30 bosons on Haldane's sphere at 2l = 9 with V₀ and V₂ repulsion

N = 30 bosons share the 10 orbitals of one Landau level on a sphere, a finite shell with l = 9/2. That is one flux quantum above the value 2l = (1/3) N − 2 of the Read–Rezayi ν = 3 state. With n_m the number of pairs of angular momentum 2l − m (m even), and Haldane's pseudopotentials V_m as coefficients,
H = n₀ + 0.25 n₂.
Bound the ground-state energy E.

Bounds are rounded outwards (lower ones down, upper ones up), and the certificate's constant down. Gaps come from the printed numbers, and the shares of the excess are rounded to sum to 100%.

The 5 numbers n_m ≥ 0 sum to 435. Spread evenly over the pair states they give 179.93, the mean energy of all 2.1×10⁸ states. The occupations 7 0 0 0 0 18 0 0 0 5 of the L_z orbitals give E ≤ 137.55. An unrestricted condensate (0.1 s) gives E ≤ 142.18. Gaps to the best upper bound are given as shares of the 42.38 gained below that mean.

Minimizing ⟨H⟩ over mean n_m, under conditions that every state obeys, bounds E from below. The rank-k density multipole has the square G_k = 30 + 2 Σ R_k(m) n_m ≥ 0, where the 6j symbol in R_k(m) = 10(−1)^m{9/2 9/2 9−m; 9/2 9/2 k} makes it a polynomial in x = (9 − m)(10 − m)/49.5 − 1: R₁ = x, R₂ = (99 x² + 2 x − 33)/64.
With G₁ alone, the minimum 74.42 has n₂ ≈ 297.69 and n₄ ≈ 137.31, where R₁ ≈ 0.131, −0.394 and G₁ = 0. Dually, with rounded multipliers, every V_m ≥ 0.1874 + 0.4760 R₁, and Σ R_k n_m ≥ −15, so E ≥ 435·0.1874 − 15·0.4760 ≥ 74.37.
With G₁ and G₂ alone, the minimum 125.40 has n₀ ≈ 55.99, n₂ ≈ 277.65 and n₈ ≈ 101.36, where R₂ ≈ 0.545, −0.485, 0.879 and G₁ = G₂ = 0. Dually, again with rounded multipliers, every V_m ≥ 0.3205 + 0.6213 R₁ + 0.3137 R₂, so E ≥ 435·0.3205 − 15·0.9350 ≥ 125.39.
With G₁, …, G₃ alone, the minimum 127.09 has n₀ ≈ 84.37, n₂ ≈ 170.90, n₄ ≈ 116.65 and n₈ ≈ 63.07, where R₃ ≈ 0.294, −0.261, 0.451, −0.758 and G₁ = G₂ = G₃ = 0.
Each row gives the bound, and the multipole that its minimum violates most, both from unrounded n_m.
conditions | E ≥ | gap | worst multipole | time
G_k, k ≤ 1 | 74.42 | 149% | G₂ = −338 | <1 ms
G_k, k ≤ 2 | 125.40 | 29% | G₃ = −236 | <1 ms
G_k, k ≤ 3 | 127.09 | 25% | all ≥ 0 | <1 ms

A rounded certificate for the full linear program subtracts
0.306 G₁ + 0.156 G₂ + 0.007 G₃
from H, leaving the constant −14.07000 and pair energies ≥ 0.32369. So E ≥ 435·0.32369 − 14.07000 ≥ 126.73. The best trial state's excess of 10.82 over that sits, by unrounded values, in G₁ (57%), G₂ (27%) and n₆ (10%), with the other 6% in smaller terms. The unrounded certificate, which isn't printed, proves the stronger 127.09.

In all, 127.09 ≤ E ≤ 137.55, with the lower bound from the unrounded certificate.

The mean n_m at each optimum, and the structure factor from all the unrounded n_m (uncertified):
m | x | spread evenly | linear program | best trial
0 | 0.82 | 150.27 | 84.37 | 97.63
2 | 0.13 | 118.64 | 170.90 | 159.68
4 | −0.39 | 87.00 | 116.65 | 101.54
6 | −0.76 | 55.36 | 0 | 35.79
8 | −0.96 | 23.73 | 63.07 | 40.36
G_k/30 for k = 1, …, 9, linear program: 0, 0, 0, 7.00, 1.50, 5.92, 6.17, 1.18, 4.79.
Best trial: 0.67, 0.64, 1.37, 5.07, 3.28, 4.92, 4.83, 2.78, 4.21.

Adding ⟨H⟩ ≤ 137.55 and extremizing each quantity proves that every ground state has 78.38 ≤ ⟨n₀⟩ ≤ 122.92, 58.52 ≤ ⟨n₂⟩ ≤ 213.10, 31.65 ≤ ⟨G₄⟩ ≤ 216.41 and G₁ ≤ 34.2. As L(L + 1) = 24.75 G₁, its angular momentum is L ≤ 28, out of a possible 135.